A one-dimensional cluster ABCD with contact forces

The real line holds one particle A of mass 3, one particle B of mass 1, one particle C of mass 2 and one particle D of mass 2. H = Σpᵢ²/2mᵢ + Σgᵢⱼδ(xᵢ − xⱼ) over six pairs (ħ = 1), where g(AB) = −2, g(AC) = −1, g(AD) = −2, g(BC) = −1, g(BD) = −1 and g(CD) = 1. Is ABCD stable, and where is the bottom E of its spectrum?

Decimal bounds, including those on the margin of stability, are rounded outwards (lower ones down, upper ones up). Percentages come from the printed bounds.

A pair of reduced mass μ has the cusp exp(−κ|x|), with κ = −μg: κ(AB) = 2 × 3/4 = 3/2, κ(AC) = 1 × 6/5 = 6/5, κ(AD) = 2 × 6/5 = 12/5, κ(BC) = 1 × 2/3 = 2/3, κ(BD) = 1 × 2/3 = 2/3 and κ(CD) = −1 × 1 = −1. So AB is bound at −½ × 3/2 × 2 = −3/2, AC is bound at −½ × 6/5 × 1 = −3/5, AD is bound at −½ × 12/5 × 2 = −12/5, BC is bound at −½ × 2/3 × 1 = −1/3 and BD is bound at −½ × 2/3 × 1 = −1/3.

Hall–Post: the internal kinetic energy is the sum of the pairs' relative ones with weights (mᵢ + mⱼ)/8, and each weight divides that pair's energy. Dropping the CD repulsion leaves E ≥ −(3/2)/(1/2) − (3/5)/(5/8) − (12/5)/(5/8) − (1/3)/(3/8) − (1/3)/(3/8) = −431/45 ≥ −9.5778.

Barta: E is at least the least Hψ/ψ of any positive ψ. The product ψ of the six cusps cancels every δ, and decays in each gap at the rate a = Σκ of the pairs spanning it. With vᵢ = −∂ᵢ ln ψ/mᵢ, the twelve orderings up to reflection have
ordering | a | v | Hψ/ψ = −Σ½mv² | probability, rounded to sum to 1
ABCD | 51/10, 74/15, 31/15 | −17/10, 1/6, 43/30, 31/30 | −1681/225 | 0.0206
ABDC | 51/10, 74/15, 13/15 | −17/10, 1/6, 61/30, 13/30 | −1951/225 | 0.0492
ACBD | 51/10, 107/30, 31/15 | −17/10, 23/30, 3/2, 31/30 | −1601/225 | 0.0285
ACDB | 51/10, 107/30, 17/6 | −17/10, 23/30, 11/30, 17/6 | −2041/225 | 0.0208
ADBC | 51/10, 71/30, 13/15 | −17/10, 41/30, 3/2, 13/30 | −1691/225 | 0.1026
ADCB | 51/10, 71/30, 17/6 | −17/10, 41/30, −7/30, 17/6 | −2311/225 | 0.0314
BACD | 17/6, 74/15, 31/15 | −17/6, −7/10, 43/30, 31/30 | −1771/225 | 0.0372
BADC | 17/6, 74/15, 13/15 | −17/6, −7/10, 61/30, 13/30 | −2041/225 | 0.0886
BCAD | 17/6, 71/30, 31/15 | −17/6, 7/30, 1/10, 31/30 | −1159/225 | 0.0774
BDAC | 17/6, 107/30, 13/15 | −17/6, −11/30, 9/10, 13/30 | −1249/225 | 0.1225
CABD | 13/15, 107/30, 31/15 | −13/30, −9/10, 3/2, 31/30 | −809/225 | 0.1680
CBAD | 13/15, 71/30, 31/15 | −13/30, −3/2, 1/10, 31/30 | −539/225 | 0.2532
The least value, in ADCB, proves E ≥ −2311/225 ≥ −10.2712. The probabilities go as 1/Πa, and averaging with their unrounded values gives E ≤ −5.4515.

The v need not be a gradient. Squaring ∂ᵢ + mᵢvᵢ proves E ≥ −max Σ½mv² whenever the separation speeds of two neighbours, before and after their exchange, add up to at least −2g: 4 for AB, 2 for AC, 4 for AD, 2 for BC, 2 for BD and −2 for CD. The optimum rounds to this, with v reversed and negated in mirror images.
ordering | v | Σ½mv²
ABCD | −1.54, 0.4, 1.42, 0.71 | 6.1579
ABDC | −1.48, 0.51, 1.62, 0.33 | 6.14895
ACBD | −1.53, 0.36, 1.34, 1.28 | 6.17715
ACDB | −1.41, 0.77, 0.2, 2.26 | 6.16885
ADBC | −1.57, 0.62, 1.51, 0.97 | 6.1627
ADCB | −1.26, 1.1, −0.33, 2.21 | 6.14235
BACD | −2.59, −0.53, 1.39, 0.69 | 6.1836
BADC | −2.48, −0.47, 1.63, 0.33 | 6.17235
BCAD | −2.7, −0.14, −0.06, 1.58 | 6.1664
BDAC | −2.56, −0.94, 0.96, 0.78 | 6.1512
CABD | −1.02, −0.91, 1.35, 1.73 | 6.1867
CBAD | −1.12, −1.68, 0.06, 1.87 | 6.1679
In BADC, for instance, BA has 2.01 + 1.99 = 4 with ABDC, AD has 2.1 + 1.9 = 4 with BDAC and DC has −1.3 − 0.7 = −2 with BACD. Hence E ≥ −6.1867.

For an upper bound, let the rate in a gap depend freely on the two groups that it separates: a = 4.8 for A–BCD, 2.6 for B–ACD, 1.4 for C–ABD, 2.9 for D–ABC, 4.6 for AB–CD, 4.1 for AC–BD and 3 for AD–BC.
ordering | probability | v | Σ½mv² | contacts Σga
ABCD | 0.0310 | −1.6, 0.2, 0.85, 1.45 | 6.685 | −9.6 − 4.6 + 2.9 = −11.3
ABDC | 0.0643 | −1.6, 0.2, 1.6, 0.7 | 6.910 | −9.6 − 4.6 + 1.4 = −12.8
ACBD | 0.0348 | −1.6, 0.35, 1.2, 1.45 | 6.785 | −4.8 − 4.1 − 2.9 = −11.8
ACDB | 0.0388 | −1.6, 0.35, 0.75, 2.6 | 7.905 | −4.8 + 4.1 − 2.6 = −3.3
ADBC | 0.0986 | −1.6, 0.9, 1.6, 0.7 | 6.420 | −9.6 − 3 − 1.4 = −14
ADCB | 0.0531 | −1.6, 0.9, 0.2, 2.6 | 8.070 | −9.6 + 3 − 2.6 = −9.2
BACD | 0.0573 | −2.6, −2/3, 0.85, 1.45 | 6.872 | −5.2 − 4.6 + 2.9 = −6.9
BADC | 0.1187 | −2.6, −2/3, 1.6, 0.7 | 7.097 | −5.2 − 9.2 + 1.4 = −13
BCAD | 0.0878 | −2.6, −0.2, 1/30, 1.45 | 5.524 | −2.6 − 3 − 5.8 = −11.4
BDAC | 0.1331 | −2.6, −0.75, 0.9, 0.7 | 5.648 | −2.6 − 8.2 − 1.4 = −12.2
CABD | 0.1194 | −0.7, −0.9, 1.2, 1.45 | 4.528 | −1.4 − 8.2 − 2.9 = −12.5
CBAD | 0.1631 | −0.7, −1.6, 1/30, 1.45 | 3.874 | −1.4 − 6 − 5.8 = −13.2
The unrounded entries give E ≤ −5.8881, and sums of 3, 8 and 24 such functions give −5.9431, −5.9737 and −5.9816 (1.2 s).

Against E ≤ −5.9816, relative gaps are 60% for Hall–Post, 72% for Barta and 3.1% for the unrounded v, whose bound is −6.1652 (30 ms). Dropping the CD repulsion lowers that to −7.021. Uncertified, the optimum's multipliers (and the trial state) give probability 0.112 (0.145) to CBAD, 0.124 (0.129) to BDAC and 0.141 (0.125) to BADC, the trial state's three likeliest orderings, while ⟨δ⟩ is 1.93 (1.91) for AB, 1.32 (1.28) for AC, 2.53 (2.54) for AD, 1.17 (1.08) for BC, 1.46 (1.47) for BD and 0.54 (0.74) for CD.

The same bound on the fragments gives thresholds of at least −5.2030 for C + ABD, at least −3.1106 for D + ABC, −41/15 for AD + BC, at least −2.5965 for B + ACD, −3/2 for AB + CD, −14/15 for AC + BD and at least −0.6724 for A + BCD. So ABCD is stable, by at least 0.7786, or about 13% of |E|.